Barta bounds for the 2pσ level of CH⁶⁺ at R = 0.8

An electron in ℝ³ has H = −½Δ − 6/r_A − 1/r_B in atomic units, with A and B fixed 0.8 apart. With ξ = (r_A+r_B)/0.8 and η = (r_B−r_A)/0.8, 2pσ is f(ξ)g(η), where f has no node and g has one node. We enclose its energy E without any integral.

Bounds are rounded outwards (lower ones down, upper ones up). Gaps come from the printed bounds.

For E = −(25/8)p², 2r_Ar_B(H−E) acts on fg as the sum of
X = −(ξ²−1)∂² − 2ξ∂ + p²(ξ²−1) − 5.6ξ and Y = −(1−η²)∂² + 2η∂ + p²(1−η²) − 4η.
X's lowest eigenvalue α and Y's second β grow with p and cancel at 2pσ, so α + β ≥ 0 at some p proves E ≥ −(25/8)p². Barta's inequality, applied between the nodes, keeps them within the ranges of Xf/f and Yg/g for trial functions with the right numbers of nodes. These ratios have poles unless Xf and Yg vanish at the nodes.

From below, take p = 1.425, t = (ξ−1)/(ξ+1) in [0,1), and f = (ξ+1)^(0.965) e^(−1.425ξ)h(t). Then Xf/f has the term (2.85×1.965 − 5.6)ξ ≥ 0.00025, and the rest is −3.7153 − 0.9312t − [t(1−t)²h″ + (1 − 5.77t − 0.93t²)h′]/h. Put h = exp(∫v dt) with v = 0.154. That makes the rest
−3.8693 − 0.0664t + 0.1907t² − 0.0237t³,
whose turning and end values are −3.8693 at t = 0, −3.8752 at 0.18 and −3.7687 at 1. Adding the ξ term's 0.00025, α ≥ −3.875.
Put g = (η−0.644)exp(∫v dη) with v = ℓ + (η−0.644)(0.182 − 0.081η), where ℓ ≈ 1.1004 has the least degree that makes Yg vanish at 0.644. Then Yg/g = 2.0306 − 4η − 2.0306η² − (1−η²)(1.2007 + 0.2984η − 0.1044η² − 0.0379η³ + 0.0066η⁴) + 2η(0.9832 + 0.2342η − 0.081η²) − (−3.0533 − 2.3627η − 0.364η² + 0.162η³), the last bracket coming from differentiating the factor (η−0.644). That is
3.8831 + 0.0306η + 0.1069η² + 0.0124η³ − 0.1110η⁴ − 0.0379η⁵ + 0.0066η⁶,
whose turning and end values are 3.8806 at η = −1, 3.8904 at −0.70, 3.8809 at −0.15, 3.9290 at 0.71 and 3.8906 at 1. So β ≥ 3.880, α + β ≥ 0.005, and E ≥ −(25/8)(1.425)² ≥ −6.346. Here and below, coefficients are shown rounded, but each step and value uses the exact ones.

From above, take p = 1.415, and f = (ξ+1)^(0.978) e^(−1.415ξ)h(t). Then Xf/f has the term (2.83×1.978 − 5.6)ξ ≤ −0.00226, and the rest is −3.7457 − 0.9565t − [t(1−t)²h″ + (1 − 5.704t − 0.956t²)h′]/h. Put h = exp(∫v dt) with v = 0.144. That makes the rest
−3.8897 − 0.1558t + 0.1791t² − 0.0207t³,
whose turning and end values are −3.8897 at t = 0, −3.9256 at 0.47 and −3.8872 at 1. Adding the ξ term's −0.00226, α ≤ −3.889.
Put g = (η−0.642)exp(∫v dη) with v = ℓ + (η−0.642)(0.179 − 0.07η), where ℓ ≈ 1.0921 has the least degree that makes Yg vanish at 0.642. Then Yg/g = 2.0022 − 4η − 2.0022η² − (1−η²)(1.1789 + 0.2977η − 0.0867η² − 0.0314η³ + 0.0049η⁴) + 2η(0.9772 + 0.2239η − 0.07η²) − (−3.0443 − 2.3243η − 0.358η² + 0.14η³)
= 3.8676 − 0.0189η + 0.0692η² + 0.0490η³ − 0.0916η⁴ − 0.0314η⁵ + 0.0049η⁶,
whose turning and end values are 3.8515 at η = −1, 3.8842 at −0.57, 3.8664 at 0.13, 3.8785 at 0.68 and 3.8489 at 1. So β ≤ 3.885, α + β ≤ −0.004, and E ≤ −(25/8)(1.415)² ≤ −6.256.

At p = 1.425, α's floor −3.875 becomes −4.65 without the coefficient 0.154. At p = 1.425, β's floor 3.880 becomes 2.84 with the node 0.644 at 0.594, 3.39 with the node 0.644 at 0.694, 3.28 without the coefficient 0.182 and 3.61 without the coefficient −0.081. Without (ξ+1)^(0.965), Xf/f would fall like −2.75ξ and give no bound.

Tuning p, the nodes and the polynomials in the two exponents, of the listed degrees in t and η, gives these bounds on E. It starts from a fit to the finite-difference results below. The slack is how far the floors lie under α and β at the true p.
degrees | lower | upper | gap/(−E) | slack under α, β | time
0, 1 | −9.12 | −5.58 | 56% | 0.8, 0.6 | 30 ms
0, 2 | −7.52 | −5.94 | 25% | 0.8, 0.1 | 50 ms
1, 3 | −6.335 | −6.272 | 1.0% | 0.003, 0.008 | 60 ms
1, 4 | −6.323 | −6.287 | 0.57% | 0.003, 0.0004 | 60 ms
2, 5 | −6.3185 | −6.3166 | 0.030% | 0.0003, 0.0003 | 50 ms
3, 7 | −6.317513 | −6.317490 | 0.00036% | 2×10⁻⁶, 2×10⁻⁶ | 70 ms
4, 9 | −6.3175078 | −6.3175065 | 2.1×10⁻⁵% | <10⁻⁶, <10⁻⁶ | 0.1 s

Finite differences, uncertified, give E ≈ −6.31751 and α = −β ≈ −3.885, with g vanishing at η ≈ 0.643.